The first gap of the optical superlattice −2 cos 8x − 1.5 cos 10x

An atom on the infinite line has H = −d²/dx² + V with V = −2 cos 8x − 1.5 cos 10x, of period π, in recoil units. Bound the gap between bands 1 and 2.

Bounds are rounded outwards (lower ones down, upper ones up). Percentages, and bounds on the gap for this V, come from the printed numbers.

V is even, so by Floquet theory gap n lies between the levels aₙ and bₙ that grow out of cos nx and sin nx. Here they are a₁ and b₁, of antiperiod π. Adding the amplitudes gives V ≥ v = −3.5.

a₁ is the lowest level among cos x, cos 3x, cos 5x, …, where
V cos x = −cos 7x − 1.75 cos 9x − 0.75 cos 11x
V cos 3x = −cos 5x − 0.75 cos 7x − cos 11x − 0.75 cos 13x
V cos 5x = −cos 3x − 0.75 cos 5x − cos 13x − 0.75 cos 15x
V cos 7x = −cos x − 0.75 cos 3x − cos 15x − 0.75 cos 17x
V cos 9x = −1.75 cos x − cos 17x − 0.75 cos 19x
Twice the mean of f(H − E)g, for f and g up to cos 9x, is the matrix

  [1 − E, 0, 0, −1, −1.75]
  [0, 9 − E, −1, −0.75, 0]
  [0, −1, 24.25 − E, 0, 0]
  [−1, −0.75, 0, 49 − E, 0]
  [−1.75, 0, 0, 0, 81 − E]

At E = 0.941 its pivots in Gaussian elimination (exact in sign) are 0.0590, 8.06, 23.2, 31.0 and −0.191. As one is negative, min–max gives a₁ < 0.941. On the omitted waves H − E ≥ q² + v − E, where q ≥ 11 is the wave number. So the Schur complement is at least the matrix minus Σ uuᵀ/(q² + v − E), with u each wave's column of couplings. For the lower bound take E = 0.936:

omitted | u | denominator
cos 11x | (−0.75, −1, 0, 0, 0) | 121 − 3.5 − 0.936 = 116.564
cos 13x | (0, −0.75, −1, 0, 0) | 169 − 3.5 − 0.936 = 164.564
cos 15x | (0, 0, −0.75, −1, 0) | 225 − 3.5 − 0.936 = 220.564
cos 17x | (0, 0, 0, −0.75, −1) | 289 − 3.5 − 0.936 = 284.564
cos 19x | (0, 0, 0, 0, −0.75) | 361 − 3.5 − 0.936 = 356.564

The entries that change are
(1, 1): 0.064 − 0.5625/116.564 ≈ 0.0591743
(1, 2): 0 − 0.75/116.564 ≈ −0.0064342
(2, 2): 8.064 − 1/116.564 − 0.5625/164.564 ≈ 8.0520029
(2, 3): −1 − 0.75/164.564 ≈ −1.0045575
(3, 3): 23.314 − 1/164.564 − 0.5625/220.564 ≈ 23.3053731
(3, 4): 0 − 0.75/220.564 ≈ −0.0034004
(4, 4): 48.064 − 1/220.564 − 0.5625/284.564 ≈ 48.0574895
(4, 5): 0 − 0.75/284.564 ≈ −0.0026356
(5, 5): 80.064 − 1/284.564 − 0.5625/356.564 ≈ 80.0589083

The pivots become 0.0592, 8.05, 23.2, 31.1 and 0.104. As none is negative, a₁ ≥ 0.936.

b₁ is the lowest level among sin x, sin 3x, sin 5x, …, where
V sin x = sin 7x − 0.25 sin 9x − 0.75 sin 11x
V sin 3x = sin 5x + 0.75 sin 7x − sin 11x − 0.75 sin 13x
V sin 5x = sin 3x + 0.75 sin 5x − sin 13x − 0.75 sin 15x
V sin 7x = sin x + 0.75 sin 3x − sin 15x − 0.75 sin 17x
V sin 9x = −0.25 sin x − sin 17x − 0.75 sin 19x
Up to sin 9x the matrix is

  [1 − E, 0, 0, 1, −0.25]
  [0, 9 − E, 1, 0.75, 0]
  [0, 1, 25.75 − E, 0, 0]
  [1, 0.75, 0, 49 − E, 0]
  [−0.25, 0, 0, 0, 81 − E]

At E = 0.9784 its pivots are 0.0216, 8.02, 24.6, 1.65 and −3.82. As one is negative, b₁ < 0.9784. For the lower bound take E = 0.9735:

omitted | u | denominator
sin 11x | (−0.75, −1, 0, 0, 0) | 121 − 3.5 − 0.9735 = 116.5265
sin 13x | (0, −0.75, −1, 0, 0) | 169 − 3.5 − 0.9735 = 164.5265
sin 15x | (0, 0, −0.75, −1, 0) | 225 − 3.5 − 0.9735 = 220.5265
sin 17x | (0, 0, 0, −0.75, −1) | 289 − 3.5 − 0.9735 = 284.5265
sin 19x | (0, 0, 0, 0, −0.75) | 361 − 3.5 − 0.9735 = 356.5265

The entries that change are
(1, 1): 0.0265 − 0.5625/116.5265 ≈ 0.02167277
(1, 2): 0 − 0.75/116.5265 ≈ −0.00643630
(2, 2): 8.0265 − 1/116.5265 − 0.5625/164.5265 ≈ 8.01449936
(2, 3): 1 − 0.75/164.5265 ≈ 0.99544146
(3, 3): 24.7765 − 1/164.5265 − 0.5625/220.5265 ≈ 24.76787124
(3, 4): 0 − 0.75/220.5265 ≈ −0.00340095
(4, 4): 48.0265 − 1/220.5265 − 0.5625/284.5265 ≈ 48.01998843
(4, 5): 0 − 0.75/284.5265 ≈ −0.00263596
(5, 5): 80.0265 − 1/284.5265 − 0.5625/356.5265 ≈ 80.02140767

The pivots become 0.0217, 8.01, 24.6, 1.74 and 0.642. As none is negative, b₁ ≥ 0.9735.

So 0.0325 ≤ b₁ − a₁ ≤ 0.0424. With other numbers of waves in each sector:

waves | a₁ | b₁ | uncertainty/gap | time
1 | [0.932, 1.001] | [0.971, 1.001] | 264% | 3 ms
2 | [0.932, 1.001] | [0.971, 1.001] | 264% | 3 ms
3 | [0.932, 1.001] | [0.971, 1.001] | 264% | 2 ms
4 | [0.934, 0.980] | [0.9734, 0.9792] | 138% | 2 ms
5 | [0.9360, 0.9410] | [0.9735, 0.9784] | 26% | 2 ms
6 | [0.9361904, 0.9361989] | [0.9736477, 0.9736507] | 0.031% | 2 ms
7 | [0.9361904, 0.9361989] | [0.9736477, 0.9736506] | 0.030% | 2 ms
8 | [0.9361904, 0.9361970] | [0.97364782, 0.97364864] | 0.020% | 2 ms
9 | [0.9361905, 0.9361921] | [0.97364783, 0.97364810] | 0.0050% | 2 ms
10 | [0.93619055, 0.93619061] | [0.97364783, 0.97364789] | 0.00032% | 3 ms

The gap therefore lies in [0.03745722, 0.03745734].

A band's Wannier function is centred on x = 0 if its two edges have the same parity, and on π/2 otherwise (Kohn, Zak). Certified with up to 24 waves, and rounded outwards:

band | bottom | top | centre
1 | a₀ ≥ −0.04267 | a₁ ≤ 0.93620 | 0
2 | b₁ ≥ 0.97364 | b₂ ≤ 3.94494 | 0
3 | a₂ ≥ 3.94512 | a₃ ≤ 8.90778 | 0

Changing one amplitude:

amplitude of cos 10x | a₁ − b₁
1.5 | [0.0374, 0.0375]
0 | 0, as the period shortens
−0.75 | [−0.0188, −0.0187]
−1.5 | [−0.0375, −0.0374]
−3 | [−0.0749, −0.0748]
−4.5 | [−0.113, −0.112]